A donor in a parabolic wire

The confinement has ω_x = 0.4 and ω_y = 0.4. In effective atomic units and without spin, H = ½p² + 0.08x² + 0.08y² − 1/r. Enclose E, the lowest level with L_z = m = 2 and even parity under z → −z, in the 3D continuum.

Bounds, including intermediate ones, are rounded outwards (lower ones down, upper ones up). Gaps and percentages come from the printed numbers.

Expanded, H = H₀ − 1/r with H₀ = ½p² + 0.08ρ², where ρ² = x² + y². Its transverse frequency is 0.4. Its spectrum in the sector starts at E₀ = 3·0.4 = 1.2.

Dropping the harmonic terms leaves the Coulomb level n = 3, so E ≥ −1/18. The tangent 0.08ρ² ≥ 0.7332 − 1.68/ρ² turns |m| = 2 into 0.8 and n into 1.8, so E ≥ 0.5788. Giving 0.14p² to the attraction puts its level n = 3 at −(1/18)/0.28. Then H₀ − 0.14p² starts at 1.2·√0.72 ≥ 1.0182. Together, E ≥ 0.8197. From above, the trial function r² e^(−λr) with nℓ = 3d has ⟨H⟩ = 0.5λ² − (1/3)λ + 0.96/λ², and λ = 1.3 gives E ≤ 0.9798.

To prove E ≥ ε, show that H − ε has no negative eigenvalue. For a share t of the kinetic energy, write H − ε = [t(p² + λ²)/2 − 1/r] + W. The bracket is diagonal in the Sturmians, which are Coulomb functions with the common exponent λ and ⟨1/r⟩ = 1. Its entries are tλn − 1, with n = radial nodes + ℓ + 1, so only the first few are negative. If W ≥ 0, then W ≥ WP(PWP)⁻¹PW for any projector P (Aronszajn), and with P on a few Sturmians that leaves a finite matrix. For one function φ, with w = ⟨s, Wφ⟩ on each Sturmian s, the determinant changes sign, so that one negative eigenvalue is lifted, if ⟨φ, Wφ⟩ + Σw²/(tλn − 1) < 0. Sturmians left out of a table have w = 0.

Take t = 0.24, λ = 1.3 and ε = 0.843. Then H₀ − 0.12p² starts at 1.2·√0.76 ≥ 1.0461. That is at least ε + tλ²/2 = 1.0458, so W ≥ 0. For the single Sturmian φ with nℓ = 3d,
  Wφ = [2.964/r − 1.688 + 0.08ρ²]φ.
The table has each operator's element between s and φ at λ = 1. By scaling, w is their sum with the weights −1.688/1.3 ≈ −1.29846 and 0.08/1.3³ ≈ 0.0364133, plus 2.964 for s = φ.
s (nℓ) | overlap | ρ² | w | tλn − 1 | w²/(tλn − 1)
3d | 3 | 36 | 0.3795 | −0.064 | −2.250
4d | −√6/2 | −18√6 | −0.01521 | 0.248 | 9.3e-4
5d | 0 | 36√21/7 | 0.8582 | 0.56 | 1.315
5g | 0 | −30√7/7 | −0.4129 | 0.56 | 0.3044
6d | 0 | −9√14/7 | −0.1752 | 0.872 | 0.03520
6g | 0 | 3√70/7 | 0.1306 | 0.872 | 0.01956
The last column and ⟨φ, Wφ⟩ = 0.3795 add up to −0.20 < 0. That lifts the bracket's only negative entry, so E ≥ 0.843.

A mixture φ = Σ c·s does better, at t = 0.19, λ = 1.5 and ε = 0.863. Then H₀ − 0.095p² starts at 1.2·√0.81 ≥ 1.0800. That covers ε + tλ²/2 = 1.07675. With ⟨X⟩ for ⟨s, Xφ⟩ at λ = 1.5,
  w = ⟨s, Wφ⟩ = 1.215·n·c − 1.988⟨1⟩ + 0.08⟨ρ²⟩.
s (nℓ) | c | ⟨1⟩ | ⟨ρ²⟩ | w | tλn − 1 | w²/(tλn − 1)
3d | 20 | 44.0825 | 257.968 | 5.901 | −0.145 | −240.2
4d | −5 | −27.169 | −339.14 | 2.581 | 0.14 | 47.58
5d | −2 | −0.4306 | 158.9 | 1.418 | 0.425 | 4.731
5g | 2 | 6.6667 | −28.408 | −3.376 | 0.425 | 26.82
6d | 0 | 3.266 | 29.42 | −4.139 | 0.71 | 24.13
6g | 0 | −2.108 | −29.61 | 1.822 | 0.71 | 4.676
7d | 0 | 0 | −52.72 | −4.218 | 0.995 | 17.88
7g | 0 | 0 | 37.38 | 2.990 | 0.995 | 8.985
7i | 0 | 0 | −29.60 | −2.368 | 0.995 | 5.636
8d | 0 | 0 | 13.62 | 1.090 | 1.28 | 0.93
8g | 0 | 0 | −10.463 | −0.8370 | 1.28 | 0.55
8i | 0 | 0 | 7.910 | 0.6328 | 1.28 | 0.31
Here Σ cw = 95.53 and the last column sums to −97.97. Their total is negative, so E ≥ 0.863.

Now P takes all Sturmians with n ≤ N. The upper bound is Rayleigh–Ritz's in the same shells, with its own λ, and both are checked in interval arithmetic.
N | functions | λ | t | lower | upper | gap/binding | seconds, given λ
3 | 1 | 1.4 | 0.217 | 0.846 | 0.98 | 0.42 | 0.02
4 | 2 | 1.8 | 0.153 | 0.855 | 0.929 | 0.23 | 0.02
5 | 4 | 1.5 | 0.19 | 0.864 | 0.894 | 0.093 | 0.02
7 | 9 | 1.5 | 0.185 | 0.8733 | 0.8811 | 0.024 | 0.03
9 | 16 | 2 | 0.123 | 0.8770 | 0.87908 | 0.0065 | 0.03
12 | 30 | 2 | 0.122 | 0.87822 | 0.878451 | 7.2e-4 | 0.03
16 | 56 | 2 | 0.122 | 0.878349 | 0.8783654 | 5.1e-5 | 0.04
22 | 110 | 2 | 0.122 | 0.87835942 | 0.87835974 | 9.9e-7 | 0.09
The binding energy obeys 0.32164026 ≤ E₀ − E ≤ 0.32164058, and relative gaps use its lower end. The earlier lower bounds fall short of the best upper one by 290% (free atom), 93% (tangent), 18% (shared kinetic energy), 11% (one-function projection) and 4.8% (mixture). For a host like CdTe (mass 0.1, permittivity 10) the energy unit is 27.2 meV, so this level lies about 8.75 meV below E₀.

Keeping only the lowest angular momenta, at N = 16 and the same λ, with t searched afresh:
max ℓ | its weight in ψ at N = 22 (uncertified) | lower | upper
2 | 0.9062 | 0.861 | 0.914
4 | 0.0807 | 0.8745 | 0.8851
6 | 0.0110 | 0.87740 | 0.8799
8 | 0.0017 | 0.87810 | 0.87872
10 | 3.0e-4 | 0.878280 | 0.878446

The best Ritz function's moments (uncertified), with the first trial's in brackets, are ⟨1/r⟩ ≈ 0.375 (0.433), ⟨ρ²⟩ ≈ 6.66 (7.10) and ⟨z²⟩ ≈ 3.13 (1.18).

Varying a factor on the confining frequencies:
factor | E₀ | binding at least | at most
0.3 | 0.36 | 0.19526 | 0.19528
0.7 | 0.84 | 0.27716 | 0.27717
1 | 1.2 | 0.32164 | 0.32165
1.4 | 1.68 | 0.37014 | 0.37015

The sector's lowest level of H + gρ² is concave in g, and its slope is the mean ⟨ρ²⟩. So the chords between lower bounds at ±g and E ≤ 0.87835974 enclose that mean.
g | lower at g | lower at −g | mean ≥ | ≤
0.02 | 1.00466110 | 0.73633564 | 6.31 | 7.11
0.002 | 0.89160445 | 0.86496003 | 6.622 | 6.700
0.0002 | 0.87969077 | 0.87702649 | 6.655 | 6.667